Six spin-polarized electrons on Haldane's sphere at 2l = 20 with Coulomb repulsion in graphene's n = 1 level

N = 6 spin-polarized electrons share the 21 orbitals of one Landau level on a sphere, a finite shell with l = 10. That is one flux quantum above the value 2l = (7/2) N − 2 of Jain's ν = 2/7 state. With n_m the number of pairs of angular momentum 2l − m (m odd), and Haldane's pseudopotentials V_m as coefficients,
H = 0.5437 n₁ + 0.3332 n₃ + 0.2618 n₅ + 0.227 n₇ + 0.2061 n₉ + 0.1925 n₁₁ + 0.1832 n₁₃ + 0.177 n₁₅ + 0.173 n₁₇ + 0.1709 n₁₉.
These are the rounded values for 1/r (in units of e²/εℓ) in graphene's n = 1 level (equal parts of n = 0 and n = 1), with r the chord in magnetic lengths ℓ and radius √(19/2). There is no neutralizing background. Bound the ground-state energy E.

Bounds are rounded outwards (lower ones down, upper ones up), and the certificate's constant down. Gaps come from the printed numbers.

The 10 numbers n_m ≥ 0 sum to 15. Spread evenly over the pair states they give 4.423, the mean energy of all 54,264 states. The occupations 100000001111000000001 of the L_z orbitals give E ≤ 3.809. An unrestricted determinant (0.1 s) gives E ≤ 3.672. The best vector in 1,636 occupation states (60 ms) gives E ≤ 3.576. Gaps to the best upper bound are given as shares of the 0.847 gained below that mean.

Minimizing ⟨H⟩ over mean n_m, under conditions that every state obeys, bounds E from below. The rank-k density multipole has the square G_k = 6 + 2 Σ R_k(m) n_m ≥ 0, where the 6j symbol in R_k(m) = 21(−1)^m{10 10 20−m; 10 10 k} makes it a polynomial in x = (20 − m)(21 − m)/220 − 1: R₁ = x, R₂ = (660 x² + 3 x − 220)/437.
With G₁ alone, the minimum 3.367 has n₇ = 13.2 and n₉ = 1.8, where R₁ ≈ −0.173, −0.400 and G₁ = 0. Dually, with rounded multipliers, every V_m ≥ 0.2428 + 0.0920 R₁, and Σ R_k n_m ≥ −3, so E ≥ 15·0.2428 − 3·0.0920 ≥ 3.366.
With G₁ and G₂ alone, the minimum 3.500 has n₅ ≈ 7.38, n₇ = 413/87 and n₁₉ ≈ 2.88, where R₂ ≈ −0.490, −0.460, 0.973 and G₁ = G₂ = 0. Dually, again with rounded multipliers, every V_m ≥ 0.2684 + 0.1365 R₁ + 0.0388 R₂, so E ≥ 15·0.2684 − 3·0.1753 ≥ 3.500.
Each row gives the bound, and the multipole that its minimum violates most, both from unrounded n_m.
conditions | E ≥ | gap | worst multipole | time
G_k, k ≤ 1 | 3.367 | 25% | G₂ = −7.1 | <1 ms
G_k, k ≤ 2 | 3.500 | 9.0% | all ≥ 0 | <1 ms
Onsager's choice, subtracting the potential's own multipole expansion, gives 3.093 (gap 57%).

A rounded certificate for the full linear program subtracts
0.068 G₁ + 0.019 G₂
from H, leaving the constant −0.52200 and pair energies ≥ 0.26795. So E ≥ 15·0.26795 − 0.52200 ≥ 3.497. The best trial state's excess of 0.079 over that sits, by unrounded values, in n₃ (54%), G₂ (17%), G₁ (9%), n₉ (5%), n₁₁ (4%) and n₁₅ (3%), with the other 8% in smaller terms. The unrounded certificate, which isn't printed, proves the stronger 3.500.

For cubic O, O†O + OO† has no three-body part, so it constrains the n_m too. Its positivity for O = a†a†a† (T1: 25 blocks up to 4×4, 50 ms) leaves the bound as it is. Adding O = a†a†a (T2: 29 blocks up to 10×10, 0.1 s) gives 3.546 (gap 3.5%). In all, 3.546 ≤ E ≤ 3.576, with the lower bound from the run with T2, whose own certificate isn't printed.

The mean n_m at each optimum, and the structure factor from all the unrounded n_m (uncertified):
m | x | spread evenly | linear program | + T1, T2 | best trial
1 | 0.73 | 2.79 | 0 | 0.00 | 0.01
3 | 0.39 | 2.50 | 0 | 1.15 | 1.89
5 | 0.09 | 2.21 | 7.38 | 6.37 | 4.95
7 | −0.17 | 1.93 | 4.75 | 2.69 | 3.10
9 | −0.40 | 1.64 | 0 | 1.18 | 1.42
11 | −0.59 | 1.36 | 0 | 0.55 | 0.68
13 | −0.75 | 1.07 | 0 | 0.41 | 0.58
15 | −0.86 | 0.79 | 0 | 0.90 | 0.83
17 | −0.95 | 0.50 | 0 | 1.12 | 0.96
19 | −0.99 | 0.21 | 2.88 | 0.63 | 0.58
G_k/6 for k = 1, …, 12, linear program: 0, 0, 0.11, 3.17, 0.27, 0.92, 0.03, 2.06, 0.77, 1.59, 0.56, 0.86.
+ T1, T2: 0.00, 0.09, 0.44, 2.15, 1.05, 0.69, 0.68, 1.12, 1.35, 1.08, 0.71, 0.43.
Best trial: 0.02, 0.12, 0.54, 1.90, 1.00, 0.86, 0.86, 1.07, 1.07, 0.94, 0.74, 0.57.

Adding ⟨H⟩ ≤ 3.576 and extremizing each quantity proves that every ground state has ⟨n₁⟩ ≤ 0.27, 0.46 ≤ ⟨n₃⟩ ≤ 2.53, 6.70 ≤ ⟨G₄⟩ ≤ 15.01 and G₁ ≤ 0.341. As L(L + 1) = 110 G₁, its angular momentum is L ≤ 5, out of a possible 45.